Glauber dynamics of the three-state Potts model on the sawtooth chain

Every site of the sawtooth chain (each base site has 2 base bonds and 2 slanted bonds; each tip site has 2 slanted bonds) has a colour a, b or c. A configuration's weight has a factor 1/4 per base bond with equal colours, 3/2 per slanted bond with equal colours and 1/2 per a. At rate 1 each site is redrawn given the rest. Bound the generator's least nonzero decay rate Δ, for all large periodic systems whose length is a multiple of 6 cells.

All bounds and ranges are rounded outwards (lower limits down, upper ones up). The percentage width comes from the printed bounds.

Dobrushin's bound. A one-site difference between two coupled copies heals at rate 1. It spreads to a neighbour no faster than its influence, the total variation by which it changes that neighbour's law. So Δ ≥ 1 − Σ influence. Throughout, outside neighbours are treated as independent, even if shared or adjacent, which only adds cases. A site's law, as one neighbour (the partner) changes, with one row for each value of its odds, up to symmetry:
other neighbours | odds a:b:c without the partner | odds if the partner is a, b, c | influence
base site, base bond (largest only):
base a, slanted ab | 3:24:16 | 3:96:64, 3:6:16, 3:24:4 | 414/775
base a, slanted bc | 1:12:12 | 1:48:48, 1:3:12, 1:12:3 | 9/16
base a, slanted bb | 1:18:8 | 1:72:32, 2:9:16, 1:18:2 | 11/21
base b, slanted aa | 9:2:8 | 9:8:32, 18:1:16, 9:2:2 | 324/637
base b, slanted ac | 3:1:6 | 3:4:24, 12:1:24, 6:2:3 | 171/341
base site, slanted bond (largest only):
base aa, slanted a | 3:64:64 | 9:128:128, 3:96:64, 3:64:96 | 32/163
base aa, slanted b | 1:48:32 | 3:96:64, 1:72:32, 1:48:48 | 648/3395
base bc, slanted b | 4:3:2 | 6:3:2, 8:9:4, 4:3:3 | 38/231
base bb, slanted a | 12:1:16 | 18:1:16, 24:3:32, 12:1:24 | 248/1295
base bb, slanted b | 16:3:32 | 24:3:32, 32:9:64, 16:3:48 | 688/3953
tip site, slanted bond:
slanted a | 3:4:4 | 9:8:8, 3:6:4, 3:4:6 | 2/13
slanted b | 1:3:2 | 3:6:4, 2:9:4, 1:3:3 | 6/35
Here weighting base and tip sites 3:1 multiplies each term by the neighbour's weight over the site's, and 1 − max(2·9/16 + (2/3)·6/35, 6·32/163) is about −0.24, so it fails.

Pairs. Minus the generator is a sum H of projectors hₓ = 1 − (conditional average over site x), which commute unless adjacent, so H² ≥ H + Σ{h,h′} over bonds. Also {h,h′} ≥ −c(th + h′/t) for any t > 0, with c the two sites' maximal correlation given the rest. The largest distinct values:
bond | their odds without each other | joint weights | c²
base | 9:32:32, 1:12:12 | [[9,432,432], [128,384,1536], [128,1536,384]] | 27/98
base | 3:24:16, 1:12:12 | [[3,144,144], [96,288,1152], [64,768,192]] | 0.294
base | 1:18:8, 1:12:12 | [[1,48,48], [72,216,864], [32,384,96]] | 0.287
base | 1:12:12, 1:12:12 | [[1,48,48], [48,144,576], [48,576,144]] | 81/256
slanted | 3:64:64, 3:4:4 | [[27,24,24], [384,768,512], [384,512,768]] | 64/2119
slanted | 3:64:64, 1:3:2 | [[9,18,12], [128,576,256], [128,384,384]] | 0.03273
slanted | 1:48:32, 1:3:2 | [[3,6,4], [96,432,192], [64,192,192]] | 0.03172
slanted | 1:48:32, 1:2:3 | [[3,4,6], [96,288,288], [64,128,288]] | 0.03177
So c ≤ 9/16 on base bonds and 0.181 on slanted bonds. Then weighting base and tip sites 3:1 multiplies each term by the neighbour's weight over the site's, and 1 − max(2·9/16 + (2/3)·0.181, 6·0.181) is about −0.25, so it fails.

Clusters. A semidefinite program shares the products in H² among the bonds and the connected sets of k sites, so that each set's Σb{h,h′} + Σah is ≥ 0 for every boundary. Then Δ ≥ 1 − Σa, summed over the sets that contain a site.
k | shapes | boundary cases | Δ ≥ (each a constant) | Δ ≥ (each a depends on the neighbours) | unknowns in the latter | seconds
2 | 2 | 225 | fails (≈ −0.23) | fails (≈ −0.0038) | 117 | 0.5
3 | 4 | 1818 | 0.107 | 0.219 | 492 | 90
Without the positive products of non-neighbours, k = 3 gives 0.184.

Upper bound. Δ ≤ ⟨H²⟩/⟨H⟩ for any test function. Take Σεₓuₓ, with u = 0, 1, −1 on a, b, c and ε having phases in multiples of π/3 whose differences have mean cosine −1 on base bonds and 0 on slanted bonds (averaging over the pattern's symmetric images gives every such bond that mean), of size 4:1 on base and tip sites. With dₓ = hₓuₓ, the ratio is 1 + 2Σ_bonds Re(ε*ε′)⟨dd′⟩/Σ_sites |ε|²⟨d²⟩. Each average lies between its extremes over all boundary conditions of a surrounding patch:
patch | ⟨d²⟩ base | ⟨d²⟩ tip | ⟨dd′⟩ base | ⟨dd′⟩ slanted | Δ ≤
7 sites (0.07 s) | 0.452 to 0.565 | 0.786 to 0.8 | 0.142 to 0.213 | −0.0907 to −0.0728 | 0.539
10 sites (0.2 s) | 0.49 to 0.526 | 0.79 to 0.797 | 0.163 to 0.195 | −0.0845 to −0.079 | 0.434
12 sites (0.8 s) | 0.497 to 0.517 | 0.791 to 0.795 | 0.169 to 0.183 | −0.0831 to −0.0801 | 0.404
Per cell, the last is 1 + (−32·0.169)/(16·0.517 + 0.795). So 0.219 ≤ Δ ≤ 0.404, a width of 46% of the upper bound.